The dipole moment μ_z of β-propiolactone from density matrices under an energy cap

β-Propiolactone, C₃H₄O₂, has the SMILES O=C1CCO1, whose order numbers its heavy atoms. The conformer taken has these (x, y, z) in Å and their images under x → −x: O1 (0, −0.14, 2.36), C2 (0, 0.05, 1.18), C3 (0, −0.77, −0.11), C4 (0, 0.61, −0.78), O5 (0, 1.27, 0.53), H on C3 (−0.89, −1.38, −0.25), H on C4 (−0.90, 0.87, −1.35). Ĥ is the Coulomb Hamiltonian of 6 electrons (32 more are frozen) in 8 orbitals: 14a′² 4a″² 15a′² of Hartree–Fock (RHF) in cc-pVDZ, and the lowest 5 of the 10 virtual combinations closest to the STO-3G space. Its rounded integrals define a finite-basis problem, not the continuum one. Energies are in mEh, with totals counted from E(RHF) = −265.657 Eh. The Fock levels are 14a′ −522 (33% on O5), 4a″ −457 (43% on O5), 15a′ −444 (60% on O1), 5a″ 249 (59% on C2), 16a′ 429 (52% on C4), 17a′ 472 (40% on C3), 6a″ 536 (55% on H) and 18a′ 596 (44% on H). Percentages are uncertified weights of orbitals on atoms (all H together) and, below, of vectors in excitations i → a of the RHF determinant (only the largest are listed).

ψ is the lowest of 606 ¹A′ states (in Cs), and A is the dipole moment μ_z, Σqz over all charges q, about the centre of nuclear charge (in D). Operators are projected on these states. Enclose ⟨A⟩ in ψ by semidefinite programs over the 583 elements of the one- and two-electron density matrices, given the electron number N, the spin S and an upper bound U on the energy. Bounds are rounded outwards. Widths are taken from the printed bounds; other table entries, intermediate steps and diagnostics use unrounded values.

The one-electron matrix of A has the rounded eigenvalues −5.48, −5.04, −0.11, 1.65, 1.91, 4.84, 5.93, 6.17, and the frozen electrons add 2.28. Filling the unrounded ones from either end with 3 pairs gives A₋ = −19 ≤ A ≤ A₊ = 36.2. Shell by shell, RHF gives 2.282 (frozen electrons) + 2×2.634 (14a′) − 2×1.546 (4a″) − 2×4.454 (15a′) ≈ −4.45. Every state has ⟨O†O⟩ ≥ 0 for O ~ aa (D), a†a† (Q) and a†a (G), and ⟨O†O + OO†⟩ ≥ 0 for aaa (T1) and a†aa (T2). For O ~ a†a that keep its spin and spatial symmetry, the eigenstate ψ also obeys 13 Brillouin equations ⟨[Ĥ, O]⟩ = 0 (B) and, being the lowest, stability, ⟨[O†, [Ĥ, O]]⟩ ≥ 0 (St). So ⟨A⟩ lies between the extremes of A over all density matrices that pass these tests and have ⟨Ĥ⟩ ≤ U; no gap is needed. With U = −13.88, from full CI, verified dual solutions give these intervals, whose widths are in units of 0.0237, the distance from RHF's −4.4485 to the uncertified true −4.4248:
conditions | largest block | seconds | energy ≥ | ⟨A⟩ | width
D and occupations ≤ 2 | 21 | 0.88 | −748 | [−14.2, 6.4] | 870
DQ | 21 | 1.4 | −40 | [−6.2, −2.0] | 180
DQG | 34 | 3.4 | −15.6 | [−5.0, −3.9] | 46
DQG + B | 34 | 3.3 | −15.6 | [−4.50, −4.30] | 8.4
DQG + T1 + T2 | 260 | 110 | −13.919 | [−4.50, −4.34] | 6.8
DQG + T1 + T2 + B | 260 | 130 | −13.919 | [−4.437, −4.411] | 1.1

B removes 82% of the DQG width. It cannot raise the energy bound, since the relaxed set is closed under orbital rotations. T1 and T2 take the distance from that bound to U from 1.72 to 0.039, for which a square-root law predicts a width of 1.1×√(0.039/1.72) ≈ 0.17; it is 0.16. Keeping occupations between 0 and 2, DQG + B gives [−4.54, −4.22] without D, [−4.50, −4.27] without Q and [−4.7, −3.1] without G.

On states of this N and S, with the squares O†O sorted by O's spin, the DQG certificates read, with rounded multipliers, A + 5.0 ⪰ 0.151(U − Ĥ) + squares, whose mean in ψ includes 59% from singlet G, 21% from triplet G and 7.5% from singlet D; and −3.9 − A ⪰ 0.152(U − Ĥ) + squares, whose mean in ψ includes 62% from singlet G, 19% from triplet G and 7.3% from singlet D. DQG's extreme one-electron density matrices (uncertified) differ most in:
element | of A | at the minimum | in ψ | at the maximum
4a″–5a″ | 2.29 | −0.064 | −0.013 | 0.035
14a′–16a′ | 1.59 | −0.021 | 0.010 | 0.042
15a′–16a′ | 1.55 | −0.009 | 0.013 | 0.042
4a″–6a″ | 1.33 | −0.022 | −0.001 | 0.022
The minimum has |⟨[Ĥ, O]⟩| = 62 for the rotation of 4a″ into 5a″, and a violated doublet T2 condition, led by a†(5a″) a(5a″) a(4a″). The maximum has |⟨[Ĥ, O]⟩| = 58 for the rotation of 4a″ into 5a″, and a violated doublet T2 condition, led by a†(5a″) a(5a″) a(4a″).

Looser caps give these intervals, beside the extremes over genuine states under the same cap:
cap U | all ¹A′ states (uncertified) | DQG | DQG + B | DQG + B + St
none | – | [−19.0, 36.2] | [−13.7, 34.9] | [−10.6, 17.0]
0 (RHF) | [−5.9, −3.0] | [−6.0, −2.8] | [−4.69, −4.03] | [−4.69, −4.03]
−13.7 (CISD) | [−4.59, −4.26] | [−5.0, −3.8] | [−4.50, −4.29] | [−4.50, −4.29]
−13.88 (full CI) | [−4.458, −4.392] | [−5.0, −3.9] | [−4.50, −4.30] | [−4.50, −4.30]

Under the RHF and CISD caps, DQG + B gives a narrower interval than perfect knowledge of which density matrices belong to states would. With no cap, B and St leave 50% of DQG's interval, and B alone 88%. The RHF value, −4.4485, is first excluded by DQG + T1 + T2 + B, and that proves that correlation in this space raises ⟨A⟩ by 0.011 to 0.038 D. ⟨A⟩ is negative, as DQ is the first to prove.